Heat-bath dynamics of the paths of a 3-state Markov chain

A doubly infinite sequence of the letters a, b, c is a stationary Markov chain, whose transition matrix is [[2,3,1], [5,0,1], [2,2,2]]/6. At rate 1 each site is redrawn given all the others. Bound the generator's gap Δ in equilibrium.

All bounds are rounded outwards (lower ones down, upper ones up). The percentage width comes from the printed bounds, as does the percentage after “at least”, which is rounded down.

Minus the generator is H = Σhᵢ, with projectors hᵢ = 1 − (conditional average over site i). In each context, with a dot for that site, the odds of a:b:c are
4:15:2 in a·a
3:0:1 in a·b
2:3:2 in a·c
5:0:1 in b·a
15:0:2 in b·b
5:0:2 in b·c
2:5:2 in c·a
3:0:2 in c·b
1:1:2 in c·c
The moves connect all fillings of 2 or more sites, so only constants are invariant.

Path coupling gives Δ ≥ κ if a one-site difference between two copies always heals faster, by κ, than it spreads. The same update rule extends to forbidden configurations, so the copies may pass through those. The difference heals at rate 1, and spreads at the total variation by which it shifts a neighbour's law. When the site beyond is a, b, c, that is:
difference | left | right | worst total
a/b | 5/7, 5/102, 5/9 | 5/7, 9/68, 3/7 | 10/7
a/c | 2/7, 5/42, 11/36 | 10/63, 3/20, 3/14 | 131/252
b/c | 13/28, 20/119, 7/20 | 11/18, 24/85, 13/28 | 271/252
So κ = 1 − 10/7 = −3/7, which fails.

H² is H plus anticommutators, and only nearby ones can be negative. They obey {hᵢ,hⱼ} ≥ −c(hᵢ + hⱼ), with c the largest canonical correlation below 1 between the two sites, given the rest. The leading cases, one for each nonzero value:
context | joint weights | c²
a··a | [[4,15,2], [15,0,3], [2,5,2]] | 18522x² − 9065x + 135 = 0, x = 0.474
a··b | [[12,0,4], [45,0,6], [6,0,4]] | 79/1190
a··c | [[4,6,4], [15,0,6], [2,2,4]] | 115248x² − 36799x + 972 = 0, x = 0.290
b··a | [[20,75,10], [0,0,0], [4,10,4]] | 0.0229
b··b | [[15,0,5], [0,0,0], [3,0,2]] | 15²/(20·5·18·7) = 1/56
b··c | [[10,15,10], [0,0,0], [2,2,4]] | 0.0343
c··a | [[4,15,2], [10,0,2], [4,10,4]] | 4536x² − 1733x + 36 = 0, x = 0.360
c··b | [[6,0,2], [15,0,2], [6,0,4]] | 67/816
c··c | [[2,3,2], [5,0,2], [2,2,4]] | 8820x² − 2345x + 81 = 0, x = 0.225
So c ≤ 0.689: H² ≥ (1 − 2c)H has coefficient −0.378 and fails.

The transfer matrix on a, b, c is [[2,3,1], [5,0,1], [2,2,2]]/6. From (2x + 1)(6x − 1)(x − 1) = 0 its top eigenvalue is 1, with left vector (22, 14, 9) and right (1, 1, 1). So P(aa) = 22/135, P(ab) = 11/45, P(ac) = 11/135, P(ba) = 7/27, P(bc) = 7/135, P(ca) = 1/15, P(cb) = 1/15, P(cc) = 1/15.

Upper bounds. A test function Σₓe^(ikx)uₓ gives Δ ≤ f/S, its Dirichlet form over its variance, per site. Below, [w] is 1 where the string w occurs and 0 elsewhere. For u = [a] − [b] at k = π, f sums probability × rate × |change|² over one direction of each move that contributes: a(b→a)a 11/54 × 4/21 × 4; a(b→a)c 11/270 × 2/7 × 4; a(c→a)a 11/405 × 4/21 × 1; a(c→a)b 11/405 × 3/4 × 1; a(c→a)c 11/405 × 2/7 × 1; a(c→b)a 11/405 × 5/7 × 1; a(c→b)c 11/405 × 3/7 × 1; b(c→a)a 7/405 × 5/6 × 1; b(c→a)b 7/405 × 15/17 × 1; b(c→a)c 7/405 × 5/7 × 1; c(b→a)a 1/18 × 2/9 × 4; c(b→a)c 1/90 × 1/4 × 4; c(c→a)a 1/45 × 2/9 × 1; c(c→a)b 1/45 × 3/5 × 1; c(c→a)c 1/45 × 1/4 × 1; c(c→b)a 1/45 × 5/9 × 1; c(c→b)c 1/45 × 1/4 × 1. S is the Fourier sum of the covariances at all distances. The best few distinct bounds from each length of string, with k the best multiple of π/2 or π/3 for each u:
u | mean | covariance at distance 0, 1, … | k | S | f | Δ ≤
[a] | 22/45 | 506/2025, −154/2025, 187/4050 | π | 110/189 | 0.1647 | 0.283
[b] | 14/45 | 434/2025, −196/2025, 203/4050 | π | 82/135 | 371/3240 | 0.189
[a] − [b] | 8/45 | 1556/2025, −754/2025, 127/675 | π | 428/189 | 0.410 | 0.182
[b] − [c] | 1/9 | 202/405, −26/405, 17/270 | π | 814/945 | 0.3605 | 0.419
[ab] | 11/45 | 374/2025, −121/2025, 341/8100 | π | 88/189 | 0.1304 | 0.281
[ba] | 7/27 | 140/729, −49/729, 119/2916 | π | 118/243 | 0.125 | 0.258
[aba] | 11/54 | 473/2916, −121/2916, 253/5832 | π | 2651/6804 | 0.152 | 0.391
[bab] | 7/54 | 329/2916, −49/2916, 217/5832 | π | 281/972 | 0.1308 | 0.453
Optimizing u on 2, 3, 4, 5, 6 sites (5, 14, 38, 104, 284 parameters, 0.5 s) gives Δ ≤ 0.171, 0.1559, 0.1557, 0.1557, 0.1557 at k = π.

Lower bounds. Let εₘ be the least nonzero level of m consecutive terms with the worst fixed boundary. Terms more than 1 apart commute, so their products are ≥ 0, and ‖h‖ ≤ 1. Squaring the block and adding its translates, as Knabe did, then gives Δ ≥ (mεₘ − 1)/(m − 1). Gosset and Mozgunov's weights j(m + 1 − j) on the terms give (35/32)(ε₅ − 1/7) at m = 5. A semidefinite program also finds a γ for which H² − γH splits into positive m-term pieces and positive distant products, so Δ ≥ γ.
m | largest matrix | εₘ ≥ | that boundary | Knabe | Gosset–Mozgunov | unknowns in the program | γ | seconds
2 | 8 | 0.3114 | a…a | none | none | 17 | fails (≈ −0.19) | 0.03
3 | 22 | 0.2652 | a…a | none | none | 178 | 0.109 | 0.09
4 | 60 | 0.2306 | a…a | none | 0.0364 | 1470 | 0.1542 | 1
5 | 164 | 0.2132 | a…a | 0.0165 | 0.0769 | – | not run | 0.07

So 0.1542 ≤ Δ ≤ 0.1557, a width of 0.96% of the upper bound. The level ε₅ exceeds Δ by at least 36%.